One hole at infinite repulsion on a graph of five sites and seven bonds

Four electrons, at most one to a site, move with the hopping T for each spin, whose one-particle matrix is also called T. For this Hamiltonian H, enclose the lowest eigenvalue E₀, and compare it with the fully polarized states, for
  (a) T = −(c₁†c₂ + c₁†c₃ + c₂†c₃ + c₂†c₄ + c₂†c₅ + c₃†c₄ + c₃†c₅ + h.c.)
  (b) T = −(c₁†c₂ + c₁†c₃ + 2c₂†c₃ + 2c₂†c₄ + c₂†c₅ + 2c₃†c₄ + c₃†c₅ + h.c.)
  (c) T = −(c₁†c₂ + c₁†c₃ + 2c₂†c₃ + c₂†c₄ + c₂†c₅ + c₃†c₄ + c₃†c₅ + h.c.)
  (d) T = (c₁†c₂ + c₁†c₃ + c₂†c₃ + c₂†c₄ + c₂†c₅ + c₃†c₄ + c₃†c₅ + h.c.)

Bounds are rounded outwards (lower ones down, upper ones up). Percentages come from the rounded numbers as printed.

(a) Split a state by the hole's site. Each hop maps one part unitarily onto another, so by Cauchy–Schwarz the energy is at least that of one particle whose amplitudes are the parts' norms, with every hopping negative (Nagaoka). For a positive vector, the least ratio of image to vector bounds that matrix from below. The negative hoppings map (2, 3, 3, 2, 2) to (−6, −9, −9, −6, −6), so E₀ ≥ −3.

Among polarized electrons the hole moves with −T. For the hole's amplitudes x in a polarized state, xᵀ(2 − T)x = (1/2)(2x₁ + x₂ + x₃)² + (1/2)(x₂ + x₃ + 2x₄)² + (x₂ + x₅)² + (x₃ + x₅)², so no polarized state lies below −2.

Pair the electrons instead, in singlets (i,j) = (c†ᵢ↑c†ⱼ↓ + c†ⱼ↑c†ᵢ↓)/√2, and add up one pairing for each site of the hole:
hole | singlets | amplitude a
1 | (2,3)(4,5) | 6
2 | (1,3)(4,5) | 7
3 | (1,2)(4,5) | 7
4 | (1,5)(2,3) | −3
5 | (1,4)(2,3) | −3
A hop moves one end of a singlet, and each loop of 2k sites by which two pairings differ gives their overlap a factor (−½)ᵏ⁻¹. The hops have the overlaps 1 on 1–2, 1–3, 2–3; −1/2 on 2–4, 2–5, 3–4, 3–5. So ⟨H⟩ = −2Σ |Tᵢⱼ|·overlap·aᵢaⱼ/Σ aᵢ² = −2(42 + 42 + 49 + 21/2 + 21/2 + 21/2 + 21/2)/152 = −175/76 ≤ −2.3026, and no ground state is fully polarized.

Hence −3 ≤ E₀ ≤ −2.3026, a gap of 30% of the trial energy's depth below the spectrum's mean (at 0). Numerically (uncertified) E₀ ≈ −2.5616, so the lower bound has 63% of the slack.

(b) The negative hoppings map (10, 23, 23, 20, 10) to (−46, −106, −106, −92, −46), so E₀ ≥ −106/23 ≥ −4.6087.

For the hole's amplitudes x in a polarized state, xᵀ(3 − T)x = (1/3)(3x₁ + x₂ + x₃)² + (1/3)(2x₂ + 2x₃ + 3x₄)² + (1/3)(x₂ + x₃ + 3x₅)² + x₂² + x₃², so no polarized state lies below −3.

Pair the electrons instead:
hole | singlets | amplitude a
1 | (2,3)(4,5) | −1
2 | (1,5)(3,4) | 4
3 | (1,5)(2,4) | 4
4 | (1,5)(2,3) | 4
5 | (1,4)(2,3) | −1
The hops have the overlaps −1/2 on 1–2, 1–3, 2–5, 3–5; 1 on 2–3, 2–4, 3–4. So ⟨H⟩ = −2(2 + 2 + 32 + 32 + 2 + 32 + 2)/50 = −4.16, and no ground state is fully polarized.

Hence −4.6087 ≤ E₀ ≤ −4.16, a gap of 11% of the trial energy's depth below the spectrum's mean (at 0). Numerically E₀ ≈ −4.2055, so the lower bound has 90% of the slack.

(c) The negative hoppings map (11, 20, 20, 11, 11) to (−40, −73, −73, −40, −40), so E₀ ≥ −3.65.

For the hole's amplitudes x in a polarized state, xᵀ(2 − T)x = (1/2)(2x₁ + x₂ + x₃)² + (1/2)(x₂ + x₃ + 2x₄)² + (x₂ + x₃ + x₅)² + x₅², so no polarized state lies below −2.

Pair the electrons instead:
hole | singlets | amplitude a
1 | (2,3)(4,5) | 2
2 | (1,3)(4,5) | 3
3 | (1,2)(4,5) | 3
4 | (1,5)(2,3) | −1
5 | (1,4)(2,3) | −1
The hops have the overlaps 1 on 1–2, 1–3, 2–3; −1/2 on 2–4, 2–5, 3–4, 3–5. So ⟨H⟩ = −2(6 + 6 + 18 + 3/2 + 3/2 + 3/2 + 3/2)/24 = −3, and no ground state is fully polarized.

Hence −3.65 ≤ E₀ ≤ −3, a gap of 22% of the trial energy's depth below the spectrum's mean (at 0). Numerically E₀ ≈ −3.2361, so the lower bound has 64% of the slack.

(d) The negative hoppings map (2, 3, 3, 2, 2) to (−6, −9, −9, −6, −6), so E₀ ≥ −3.

Here −T already has only negative hoppings, so a polarized state is a ground state. The amplitudes (2, 3, 3, 2, 2) go to (−6, −9, −9, −6, −6), and ⟨H⟩ = −90/30 = −3. The bounds meet, so E₀ = −3.